Lowest level of a crossing of two quantum wells with 200 meV barriers

In this cross-section the outer rectangles reach to infinity. The inner column is 5 nm wide, and the inner row is 3 nm high.

 1  [2]  3
[4] [5] [6]
 7  [8]  9

Brackets mark the well material, with V = 0 and effective mass m = 0.1. Elsewhere V = 200 meV and m = 0.1. Bound the lowest level E of −∇·c∇ + V in the plane, where c = (38.1/m) meV·nm², and its binding energy below the continuum of the quantum wells. Where is the coarse lower bound's slack?

Bounds, including those on the binding energy, are rounded outwards (lower ones down, upper ones up). Gaps and binding energies come from the printed bounds.

In meV and nm, c = 381.0 throughout. Motion along any one column or row costs at least that line's one-dimensional lowest level ε.

line | well widths | ε ≥
column 1, 4, 7 | 3 nm | 101.9
column 2, 5, 8 | unbounded | 0
column 3, 6, 9 | 3 nm | 101.9
row 1, 2, 3 | 5 nm | 59.9
row 4, 5, 6 | unbounded | 0
row 7, 8, 9 | 5 nm | 59.9

The outermost lines put the continuum's edge between 59.9316 and 59.9317. With ε as the potential along the other axis, and c throughout, the adiabatic bound is E ≥ 44.2 by columns and 45.2 by rows. Hard walls around a 5 nm strip give E ≤ 381.0×π²/25 ≤ 150.5, too high to show binding.

Hersch's method gives each shared border its own number p, and adds p∫ψ² over that border to the energy on one side and −p∫ψ² on the other, which changes nothing in total. Each rectangle then separates into intervals with these Robin coefficients at their ends (c∂ψ/∂n + pψ = 0), and E is at least the lowest rectangle's level. The table gives each interval's two coefficients and its ground state, with rounded constants and coordinates measured within the rectangle, and adds up the exact levels, each rounded down.

rectangle | x ends: ground state | y ends: ground state | level ≥
1 | (open, −205): exp(0.538x) | (−120, open): exp(−0.315y) | 200 − 110.4 − 37.8 = 51.8
2 | (205, 205): cos(0.382x − 0.95) | (−40, open): exp(−0.105y) | 55.4 − 4.2 = 51.2
3 | (−205, open): exp(−0.538x) | (−120, open): exp(−0.315y) | 200 − 110.4 − 37.8 = 51.8
4 | (open, −80): exp(0.210x) | (120, 120): cos(0.425y − 0.64) | −16.8 + 68.8 = 52.0
5 | (80, 80): cos(0.267x − 0.67) | (40, 40): cos(0.258y − 0.39) | 27.1 + 25.3 = 52.4
6 | (−80, open): exp(−0.210x) | (120, 120): cos(0.425y − 0.64) | −16.8 + 68.8 = 52.0
7 | (open, −205): exp(0.538x) | (open, −120): exp(0.315y) | 200 − 110.4 − 37.8 = 51.8
8 | (205, 205): cos(0.382x − 0.95) | (open, −40): exp(0.105y) | 55.4 − 4.2 = 51.2
9 | (−205, open): exp(−0.538x) | (open, −120): exp(0.315y) | 200 − 110.4 − 37.8 = 51.8

Hence E ≥ 51.2, set by rectangles 2 and 8. Subdividing tightens this. Each row below uses the optimal p on its grid for the lower bound, and Rayleigh–Ritz with piecewise biquadratic functions for the upper one. Those end in exponential tails.

parts per inner side | per open side | numbers p | lower | upper | gap/binding | time
1 | 1 | 12 | 51.66 | 56.40 | 75% | 9 ms
2 | 2 | 60 | 53.27 | 53.88 | 9.6% | 20 ms
4 | 4 | 264 | 53.49 | 53.63 | 2.2% | 40 ms
8 | 8 | 1104 | 53.578 | 53.612 | 0.54% | 0.1 s
16 | 17 | 4900 | 53.6017 | 53.6099 | 0.13% | 0.7 s

It binds by 6.3217 to 6.3300 meV (the table divides by the first), where the adiabatic bound allows 14.8 and the certificate 8.8.

With undivided rectangles, the best p makes all 9 levels equal, and their Lagrange multipliers act as probabilities. On the best trial state the 9 inequalities have a total slack of 53.6099 − 51.66 ≈ 1.9. The shares, uncertified, are:

rectangle | multiplier | trial probability | slack
2, 8 (each) | 29.2% | 28.8% | 7.7%
5 | 19.2% | 22.5% | 6.2%
4, 6 (each) | 6.3% | 4.7% | 10.0%
1, 3, 7, 9 (each) | 2.4% | 2.6% | 14.6%
sum as rounded | 99.8% | 99.9% | 100.0%